Ground-state phase diagram of the hard-core lattice gas on the chain

The infinite chain has a site at every integer x, and R is the distance between two sites. Each site has an occupation n = 0 or 1, and H = Σ V nᵢnⱼ − Σ μ nᵢ, counting each pair once, with couplings labelled by symmetry class. No two particles may form a pair of class 1, 2, 3 or 4.

class | R² | example | pairs per site
1 | 1 | 0 to 1 | 1
2 | 4 | 0 to 2 | 1
3 | 9 | 0 to 3 | 1
4 | 16 | −3 to 1 | 1
6 | 36 | −4 to 2 | 1
7 | 49 | −5 to 2 | 1

Bound the ground-state energy per site, E₀, for all real V₆, V₇ and μ.

With spatial averages θ = ⟨n⟩ and P = ⟨nᵢnⱼ⟩, the energy per site is E = −μθ + V₆P₆ + V₇P₇. An inequality that holds in every state of a small cluster can be averaged over all the cluster's symmetry images. That makes it a linear constraint on these moments in any configuration, periodic or not. Below, a, b, c, … are the values on a cluster's sites, in order, and brackets give the classes of their pairs.

On the straight row a at −5, b at 1, c at 2 [bc excluded; ab in class 6; ac in 7], the integer N = b+c−a has ⟨N⟩ = θ and ⟨N²⟩ = 3θ − 2P₆ − 2P₇, so N(N−1) ≥ 0 gives L₁ = θ − P₆ − P₇ ≥ 0.
On the straight row a at −3, b at −2, c at −1, d at 0, e at 1, f at 2, g at 3, k at 4, add these lines, whose means follow the arrows:
  a + k − 2(b + c + d + e + f + g) → −10θ
  −(ag + bk) → −2P₆
  −4ak → −4P₇
  2bg − (af + ck) → 0, in a further class 5, with R² = 25
Over 15 allowed states the least sum is −2, so L₂ = 1 − 5θ − P₆ − 2P₇ ≥ 0.

These, with the obvious P₆ ≥ 0 and P₇ ≥ 0, enclose a polytope with 4 vertices. As E is linear, its least value at a vertex bounds E₀ from below.

vertex | k with Lₖ = 0 | θ | P₆ | P₇ | E
I | 1 | 0 | 0 | 0 | 0
II | 2 | 1/5 | 0 | 0 | −μ/5
III | 1, 2 | 1/6 | 1/6 | 0 | (V₆ − μ)/6
IV | 1, 2 | 1/7 | 0 | 1/7 | (V₇ − μ)/7

Periodic structures realize these:
I: the empty lattice.
II: particles only where x ≡ 0 mod 5 (5-site cell).
III: particles only where x ≡ 0 mod 6 (6-site cell).
IV: particles only where x ≡ 0 mod 7 (7-site cell).

As all 4 are realized, the bound is always exact. A realized vertex is a ground state wherever no adjacent vertex (in brackets) is lower:
I: μ ≤ 0 (II), V₆ ≥ μ (III), V₇ ≥ μ (IV).
II: μ ≥ 0 (I), 5V₆ + μ ≥ 0 (III), 5V₇ + 2μ ≥ 0 (IV).
III: μ ≥ V₆ (I), 5V₆ + μ ≤ 0 (II), 6V₇ + μ ≥ 7V₆ (IV).
IV: μ ≥ V₇ (I), 5V₇ + 2μ ≤ 0 (II), 7V₆ ≥ 6V₇ + μ (III).

The last table starts from the box in which each moment has its own range, and admits the Lₖ by cluster size. It counts the region's vertices and those that a structure realizes. The searches whose results were kept took 0.1 s, with candidate clusters and inequalities already listed.

inequalities | vertices | realized | relative volume
none | 8 | 1 | 1260
up to 3 sites | 4 | 1 | 210
up to 8 sites | 4 | 4 | 1.00